A particle in a floor plan of twelve rectangles

· A B C ·
D E F G H
I J K · L

The columns are 2, 2, 1, 2 and 4 wide, and the rows, from the top, 2, 4 and 3 high. Bound the lowest eigenvalue λ of the continuum −∇² in the lettered region, with ψ = 0 on its walls. How is the kinetic energy shared between the directions?

Bounds, including the ranges in percent, are rounded outwards (lower ones down, upper ones up). Gaps and those ranges come from the printed bounds.

Enlarging the region lowers λ, so the enclosing 11×9 box gives λ ≥ π²(1/121 + 1/81) ≥ 0.2034. Rounding it into a disc of the same area 81 also lowers it (Faber–Krahn), so λ ≥ 2.4048²π/81 ≥ 0.2242. Along a wall-to-wall chord of length ℓ, the kinetic energy is at least π²/ℓ² per unit probability. Summed over the axis-parallel chords through a point, 1/ℓ² is 1/121 + 1/81 = 202/9801 in E and F; 1/121 + 1/49 = 170/5929 in D and H; 1/121 + 1/36 = 157/4356 in G; 1/81 + 1/25 = 106/2025 in A, B, J and K; 1/49 + 1/25 = 74/1225 in I; 1/36 + 1/25 = 61/900 in C; and no less in L. So λ ≥ 202π²/9801 ≥ 0.2034.

The inscribed 5×7 rectangle DEFIJK gives λ ≤ 74π²/1225 ≤ 0.5963. A better trial state mixes the normalized ground states of four rectangles, each extended by zero: u₁ on DEFIJK (5×7, level 0.5963), u₂ on ABCEFG (5×6, level 0.6690), u₃ on DEFGH (11×4, level 0.6985) and u₄ on HL (4×7, level 0.8183). Where they overlap, (∫uᵢuⱼ, ∫∇uᵢ·∇uⱼ) is (0.252, −0.0316) for u₁u₂; (0.373, 0.106) for u₁u₃; (0.635, 0.227) for u₂u₃; (0.280, 0.0794) for u₃u₄. These are rounded to the safe side, and ψ = 10u₁ + 8u₂ + 5u₃ + u₄ has ∫ψ² ≥ 321.22 and ∫|∇ψ|² ≤ 145.2248, so λ ≤ 0.4522.

Hersch's method gives each shared edge its own number p, and adds p∫ψ² over that edge to the energy on one side and −p∫ψ² on the other, which changes nothing in total. Each rectangle then separates into intervals with these Robin coefficients at their ends (∞ at walls), and λ is at least the lowest rectangle's level. The table gives each interval's two coefficients and its ground state, with rounded constants and coordinates measured within the rectangle, and adds up the exact levels, each rounded down.

rectangle | x ends: ground state | y ends: ground state | level ≥
A | (∞, −0.14): sin(0.685x) | (−0.57, ∞): sinh(0.329(2−y)) | 0.468 − 0.108 = 0.360
B | (0.14, 0.03): cos(0.406x − 0.33) | (−0.37, ∞): sin(0.430(2−y)) | 0.164 + 0.185 = 0.349
C | (−0.03, ∞): sin(0.766(2−x)) | (−0.65, ∞): sinh(0.489(2−y)) | 0.586 − 0.239 = 0.347
D | (∞, −0.44): sin(0.296x) | (0.28, ∞): sin(0.517(4−y)) | 0.087 + 0.267 = 0.354
E | (0.44, 0.02): cos(0.425x − 0.80) | (0.35, 0.57): cos(0.412y − 0.70) | 0.180 + 0.169 = 0.349
F | (−0.02, 0.18): cos(0.385x + 0.052) | (0.89, 0.37): sin(0.448y + 0.47) | 0.148 + 0.201 = 0.349
G | (−0.18, 0.24): sinh(0.113(2−x) + 0.51) | (∞, 0.65): sin(0.599y) | −0.013 + 0.359 = 0.346
H | (−0.24, ∞): sin(0.0863(4−x)) | (0.56, ∞): sin(0.584(4−y)) | 0.007 + 0.340 = 0.347
I | (∞, −0.28): sin(0.550x) | (∞, −0.28): sin(0.227y) | 0.302 + 0.051 = 0.353
J | (0.28, 0.59): cos(0.604x − 0.43) | (∞, −0.35): sinh(0.130y) | 0.364 − 0.017 = 0.347
K | (−0.59, ∞): sin(1.06(1−x)) | (∞, −0.89): sinh(0.881y) | 1.133 − 0.777 = 0.356
L | (∞, ∞): sin(πx/4) | (∞, −0.56): sinh(0.510y) | 0.616 − 0.260 = 0.356

Hence λ ≥ 0.346, set by G. Subdividing tightens this. Each row below uses the optimal p on its grid for the lower bound, and Rayleigh–Ritz with piecewise biquadratic functions for the upper one. Graded parts grow as 1:3:5:… from both ends.

parts per side | numbers p | functions | lower | upper | gap/upper | time
1 | 15 | 31 | 0.349 | 0.404 | 14% | 10 ms
2 equal | 78 | 157 | 0.369 | 0.398 | 7.3% | 20 ms
4 equal | 348 | 697 | 0.381 | 0.395 | 3.5% | 40 ms
8 equal | 1464 | 2929 | 0.3877 | 0.3937 | 1.5% | 0.1 s
8 graded | 1464 | 2929 | 0.3900 | 0.3931 | 0.79% | 0.1 s
16 graded | 6000 | 12001 | 0.39210 | 0.39297 | 0.22% | 0.8 s

The certificate's 0.346 closes 72% of the gap between Faber–Krahn's 0.2242 and the upper bound 0.39297.

Let T be the ground state's kinetic energy along the x axis. Multiplying that term by t is the same as dividing lengths along the axis by √t, and the new level is at most 0.39297 + (t − 1)T.

t | lower | upper | hence
0.25 | 0.22526 | 0.22576 | T ≤ 0.224
0.64 | 0.3212 | 0.3224 | T ≤ 0.200
0.81 | 0.3561 | 0.3574 | T ≤ 0.195
1.21 | 0.4273 | 0.4290 | T ≥ 0.163
1.44 | 0.4633 | 0.4652 | T ≥ 0.159
4 | 0.7658 | 0.7685 | T ≥ 0.124

With 0.39210 ≤ λ ≤ 0.39297, T is 41% to 50% of λ along x (the best trial state has 45.6%).